Temple and Lehmann bounds for a well behind a barrier in the d wave

In the continuum in three dimensions, H = −∇² + V(r) (ħ = 1, mass ½), with V(r) = 40(r² − 2)e^(−r²/2). Bound the lowest level E with ℓ = 2, using N-term polynomials in r times r³ e^(−5r) or in r² times r³ e^(−3.5r²) as reduced radial functions. Errors are relative to the binding energy.

Bounds are rounded outwards (lower ones down, upper ones up), and Temple's parameter ρ is rounded down. Errors and the gap come from the printed numbers.

Temple's bound, E ≥ ⟨H⟩ − σ²/(ρ − ⟨H⟩) with σ² = ⟨H²⟩ − ⟨H⟩², follows from (H − E)(H − ρ) ≥ 0. It needs a ρ above ⟨H⟩ and no higher than the rest of this sector's spectrum. Interval arithmetic shows V + 6/r² ≥ 10.14/sinh²(1.3r) − 93.125084 sech²(1.3r). That Pöschl–Teller potential, a constant plus α²s(s − 1)/sinh²(αr) − α²b(b + 1) sech²(αr) with α = 1.3, s = 3 and b = 6.94, adds −α²(b − s − 2n)² to that constant for n nodes. It therefore has its second level at −(1.3·1.94)² ≈ −6.36, so take ρ = −7. For reference, node counting gives −23.7678097 < E < −23.7678096. The tables give the N-term Ritz upper bound, that state's variance and Temple bound, and Lehmann's lower bound. Brackets give errors from the middle of the node count's interval.

For u = r³ e^(−5r), Hu/u = 30/r − 25 − 80e^(−0.5r²) + 40r²e^(−0.5r²). ⟨1/r⟩ = 5/3 ≈ 1.666667, ⟨e^(−0.5r²)⟩ ≈ 0.7716886 and ⟨r²e^(−0.5r²)⟩ ≈ 0.3717395, so ⟨H⟩ ≈ −21.8655. The square is 900/r² − 1500/r + 625 − 4800e^(−0.5r²)/r + 4000e^(−0.5r²) + 2400r e^(−0.5r²) − 2000r²e^(−0.5r²) + 6400e^(−r²) − 6400r²e^(−r²) + 1600r⁴e^(−r²), so ⟨H²⟩ ≈ 3000.00 − 2500.00 + 625.00 − 6575.92 + 3086.75 + 1207.22 − 743.48 + 3938.69 − 1678.61 + 272.97 ≈ 632.6 and σ² ≈ 154.5. Temple subtracts 154.5/14.87 ≈ 10.39.
With u normalized and ru added, the matrices of 1, H and H² are S ≈ [[1, 0.7], [0.7, 0.56]], H ≈ [[−21.8655, −15.4739], [−15.4739, −10.5806]] and G ≈ [[632.623, 372.097], [372.097, 258.388]]. From the unrounded entries, Ritz's equation is λ² + 16.5984λ − 115.571 ≈ 0. Lehmann's bound, the best Temple bound in the span, is the root below ρ of det(G − ρH − λ(H − ρS)), here λ² − 27.8218λ − 1470.76 ≈ 0.
N | Ritz | its σ² | its Temple bound | Lehmann
1 | −21.8 (8.3%) | 155 | −32.3 (36%) | −32.3 (36%)
2 | −21.8 (8.3%) | 141 | −31.4 (32%) | −26.9 (13%)
3 | −23.43 (1.4%) | 17.0 | −24.47 (3.0%) | −24.36 (2.5%)
4 | −23.680 (0.37%) | 19.7 | −24.9 (4.8%) | −24.31 (2.3%)
6 | −23.75266 (0.064%) | 1.263 | −23.829 (0.26%) | −23.810 (0.18%)
8 | −23.7650 (0.012%) | 0.984 | −23.824 (0.24%) | −23.788 (0.085%)
At N = 8 (1.8 s), the Ritz state's innermost 1% of probability carries 78% of σ², and its outermost 1% carries 5%.

For u = r³ e^(−3.5r²), Hu/u = 49 − 49r² − 80e^(−0.5r²) + 40r²e^(−0.5r²). ⟨r²⟩ = 1/2 = 0.5, ⟨e^(−0.5r²)⟩ = 2744√210/50625 ≈ 0.78546840 and ⟨r²e^(−0.5r²)⟩ = 19208√210/759375 ≈ 0.36655192, so ⟨H⟩ ≈ −23.675395. The square is 2401 − 4802r² + 2401r⁴ − 7840e^(−0.5r²) + 11760r²e^(−0.5r²) − 3920r⁴e^(−0.5r²) + 6400e^(−r²) − 6400r²e^(−r²) + 1600r⁴e^(−r²), so ⟨H²⟩ ≈ 2401.0000 − 2401.0000 + 771.7500 − 6158.0723 + 4310.6506 − 862.1301 + 4010.5890 − 1754.6327 + 246.7452 ≈ 564.8997 and σ² ≈ 4.3754. Temple subtracts 4.3754/16.675 ≈ 0.2624.
Adding r²u gives S ≈ [[1, 0.5], [0.5, 0.321429]], H ≈ [[−23.6754, −11.7769], [−11.7769, −5.76818]] and G ≈ [[564.9, 282.761], [282.761, 143.554]]. From the unrounded entries, Ritz's equation is λ² + 22.41707λ − 29.84308 ≈ 0. Lehmann's is λ² + 19.43315λ − 107.3428 ≈ 0.
N | Ritz | its σ² | its Temple bound | Lehmann
1 | −23.675 (0.39%) | 4.38 | −23.94 (0.72%) | −23.94 (0.72%)
2 | −23.677 (0.38%) | 4.21 | −23.93 (0.68%) | −23.93 (0.68%)
3 | −23.766415 (0.0059%) | 0.08699 | −23.7717 (0.016%) | −23.7713 (0.015%)
4 | −23.76666 (0.0048%) | 0.0879 | −23.7720 (0.018%) | −23.7713 (0.015%)
6 | −23.767781 (0.00012%) | 0.00262 | −23.76794 (0.00055%) | −23.767910 (0.00042%)
8 | −23.76780833 (5.6×10⁻⁶%) | 0.0001303 | −23.7678162 (0.000028%) | −23.7678143 (0.000020%)
At N = 8 (0.1 s), the Ritz state's innermost 1% of probability carries 7% of σ², and its outermost 1% carries 67%. The node count's ρ = −0.2 would take Lehmann's bound to −23.7678120 (9.9×10⁻⁶%).

With ρ = −7, the tables give at best −23.7678143 ≤ E ≤ −23.76780833, a gap of 0.000025%.